Ising chain, with J₁, J₂, J₃, J₄, K and h

An infinite chain has spins σ = ±1. The energy is the sum over i of w = J₁σᵢ₋₁σᵢ + J₂σᵢ₋₂σᵢ + J₃σᵢ₋₃σᵢ + J₄σᵢ₋₄σᵢ + Kσᵢ₋₄σᵢ₋₃σᵢ₋₁σᵢ − hσᵢ. Bound the least energy per site, E₀, over all sequences, for (J₁, J₂, J₃, J₄, K, h) = (4, 4, 2, 3, 1, 8), (7, −2, −4, 5, 5, 12) and (3, 3, 3, 7, 5, 1).

A sequence is a walk v → v′ on 16 states, the last four symbols, and w(x) is the cost of appending x. For any function u, u(v′) − u(v) telescopes, so E₀ ≥ min [w + u(v′) − u(v)] over all steps. Any cycle's mean cost is an upper bound, and the best u reaches the minimum mean cycle.

For (4, 4, 2, 3, 1, 8), no step is cheaper than appending + to −−−−, so E₀ ≥ −4 − 4 − 2 − 3 − 1 − 8 = −22.

v | w(+) | w(−)
++++ | 6 | −6
+++− | −4 | 4
++−+ | −2 | 2
++−− | −12 | 12
+−++ | 0 | 0
+−+− | −6 | 6
+−−+ | −8 | 8
+−−− | −14 | 14
−+++ | −2 | 2
−++− | −8 | 8
−+−+ | −10 | 10
−+−− | −16 | 16
−−++ | −4 | 4
−−+− | −14 | 14
−−−+ | −12 | 12
−−−− | −22 | 22

Write the state as abde. A linear program finds the best polynomial u of each degree.
Karp's algorithm finds the cycle (++++−−), which gives E₀ ≤ −14/3. Gaps are relative to the full range of the energy per site, from the minimum to the maximum mean cycle, 80/3.
Degree 1, 4 coefficients: u = 4e gives E₀ ≥ −14, a gap of 35%.
Degree 2, 10 coefficients: u = (16a + 17b + 29d + 40e − 3ab − 11ad − 12ae − 5bd − 18be − 16de)/7 gives E₀ ≥ −34/7, a gap of 0.71%.
Degree 3, 14 coefficients: u = (10a + 15b + 21d + 30e − 3ab − 5ad − 6ae − 4bd − 15be − 9de + abe − 5ade)/6 gives E₀ ≥ −14/3. Then no excess Δ = w + u(v′) − u(v) + 14/3 is negative:

v | u | Δ(+) | Δ(−)
++++ | 5 | 32/3 | 0
+++− | 19/3 | 0 | 0
++−+ | 17/3 | 4 | 0
++−− | −7/3 | 0 | 20/3
+−++ | 7 | 16/3 | 0
+−+− | −1 | 4/3 | 16/3
+−−+ | 5 | 0 | 0
+−−− | −37/3 | 8/3 | 12
−+++ | 23/3 | 0 | 16/3
−++− | 7/3 | 0 | 8
−+−+ | 5/3 | 0 | 12
−+−− | −19/3 | 0 | 44/3
−−++ | 25/3 | 0 | 8/3
−−+− | −23/3 | 0 | 20
−−−+ | −1/3 | 4/3 | 28/3
−−−− | −19 | 4/3 | 80/3

Δ vanishes along ++−− → +−−+ → −−++ → −+++ → ++++ → +++− → ++−−, which repeats (++++−−), so E₀ = (J₁ − J₂ − J₃ − J₄ − K − h)/3 = −14/3. No other cycle ties. A cheapest fault, …(++++−−) +++−− (++++−−)…, pays 16/3 on −+++ → +++−. Now vary J₂ alone. As E₀ is concave, certificates at the crossings and limits (not shown) prove the whole table.

a ground state | E₀ | range
(+−) | J₂ − 2 | J₂ ≤ −6
(++++−+−) | (3J₂ − 38)/7 | −6 ≤ J₂ ≤ 1
(++−+−) | (J₂ − 26)/5 | 1 ≤ J₂ ≤ 7/2
(++++−−) | (−10 − J₂)/3 | 7/2 ≤ J₂ ≤ 8
(++−−) | 2 − J₂ | J₂ ≥ 8

For (7, −2, −4, 5, 5, 12), no step is cheaper than appending + to −−+−, so E₀ ≥ −7 − 2 + 4 − 5 − 5 − 12 = −27.

v | w(+) | w(−)
++++ | −1 | 1
+++− | −25 | 25
++−+ | 3 | −3
++−− | −21 | 21
+−++ | −3 | 3
+−+− | −7 | 7
+−−+ | 1 | −1
+−−− | −3 | 3
−+++ | −21 | 21
−++− | −25 | 25
−+−+ | −17 | 17
−+−− | −21 | 21
−−++ | −3 | 3
−−+− | −27 | 27
−−−+ | 1 | −1
−−−− | −23 | 23

Karp's algorithm finds the cycle (++++−+−−+−), which gives E₀ ≤ −11. Gaps are relative to the full range, 34.
Degree 1, 4 coefficients: u = (8a + 3b + 14e)/3 gives E₀ ≥ −47/3, a gap of 14%.
Degree 2, 10 coefficients: u = (72a + 62b + 62d + 72e − 37ab + 4ad + 19ae − 37bd + 20be − 37de)/12 gives E₀ ≥ −34/3, a gap of 0.98%.
Degree 3, 14 coefficients: u = (7a + 7b + 9d + 14e − 2ab + 3ad + ae − 4bd − 7de − 3abd + 4abe)/2 gives E₀ ≥ −11. Then no excess Δ = w + u(v′) − u(v) + 11 is negative:

v | u | Δ(+) | Δ(−)
++++ | 29/2 | 10 | 0
+++− | 5/2 | 0 | 24
++−+ | 33/2 | 10 | 0
++−− | −19/2 | 0 | 24
+−++ | 25/2 | 0 | 4
+−+− | 17/2 | 2 | 0
+−−+ | 1/2 | 12 | 0
+−−− | −35/2 | 26 | 8
−+++ | 9/2 | 0 | 30
−++− | 5/2 | 0 | 24
−+−+ | 13/2 | 0 | 30
−+−− | −19/2 | 0 | 24
−−++ | 1/2 | 12 | 16
−−+− | −19/2 | 0 | 38
−−−+ | 1/2 | 12 | 0
−−−− | −47/2 | 12 | 34

Δ vanishes along −−+− → −+−+ → +−++ → −+++ → ++++ → +++− → ++−+ → +−+− → −+−− → +−−+ → −−+−, which repeats (++++−+−−+−), so E₀ = (J₂ + J₃ − J₁ − 3J₄ − 3K − h)/5 = −11. No other cycle ties. A cheapest fault, …(++++−+−−+−) ++++−+−++++−+−−+− (++++−+−−+−)…, pays 2 on +−+− → −+−+. Now vary K alone.

a ground state | E₀ | range
(++−) | (3K − 34)/3 | K ≤ 2/3
(++−+−) | (K − 54)/5 | 2/3 ≤ K ≤ 3/2
(++−+−−+−) | −21/2 | 3/2 ≤ K ≤ 25/6
(++++−+−−+−) | (−40 − 3K)/5 | 25/6 ≤ K ≤ 15/2
(++++−+−) | (−50 − 5K)/7 | 15/2 ≤ K ≤ 101/6
(++++−+−−−−+−) | (−7 − 3K)/3 | K ≥ 101/6

For (3, 3, 3, 7, 5, 1), no step is cheaper than appending + to −−−−, so E₀ ≥ −3 − 3 − 3 − 7 − 5 − 1 = −22.

v | w(+) | w(−)
++++ | 20 | −20
+++− | 4 | −4
++−+ | 14 | −14
++−− | −2 | 2
+−++ | 4 | −4
+−+− | 8 | −8
+−−+ | −2 | 2
+−−− | 2 | −2
−+++ | −4 | 4
−++− | 0 | 0
−+−+ | −10 | 10
−+−− | −6 | 6
−−++ | 0 | 0
−−+− | −16 | 16
−−−+ | −6 | 6
−−−− | −22 | 22

Karp's algorithm finds the cycle (++++−−−−), which gives E₀ ≤ −7. Gaps are relative to the full range, 29.
Degree 1, 4 coefficients: u = e/2 gives E₀ ≥ −21, a gap of 48%.
Degree 2, 10 coefficients: u = (2a + 2b + 2d + 2e − 7ab + 4ad − 5ae − 7bd − 16be − 7de)/4 gives E₀ ≥ −7. Then no excess Δ = w + u(v′) − u(v) + 7 is negative:

v | u | Δ(+) | Δ(−)
++++ | −15/2 | 27 | 0
+++− | 11/2 | 2 | 0
++−+ | −7/2 | 31 | 0
++−− | 5/2 | 6 | 0
+−++ | 13/2 | 0 | 0
+−+− | 7/2 | 15 | 0
+−−+ | 7/2 | 4 | 0
+−−− | −13/2 | 19 | 0
−+++ | −9/2 | 0 | 21
−++− | 7/2 | 0 | 6
−+−+ | 7/2 | 0 | 17
−+−− | 9/2 | 0 | 2
−−++ | 5/2 | 0 | 8
−−+− | −11/2 | 0 | 33
−−−+ | 7/2 | 0 | 4
−−−− | −23/2 | 0 | 29

Δ vanishes along −−−− → −−−+ → −−++ → −+++ → ++++ → +++− → ++−− → +−−− → −−−−, which repeats (++++−−−−), so E₀ = (J₁ − J₃ − 2J₄)/2 = −7. The only other such cycle, (++−+−−+−), shares no state with it, so there is no residual entropy. Now vary h ≥ 0 alone.

a ground state | E₀ | range
(++++−−−−) | −7 | 0 ≤ h ≤ 2
(++++−+−−+−) | (−33 − h)/5 | 2 ≤ h ≤ 43/4
(++++−+−) | (−29 − 3h)/7 | 43/4 ≤ h ≤ 76/3
(++++−) | (1 − 3h)/5 | 76/3 ≤ h ≤ 52
(+) | 21 − h | h ≥ 52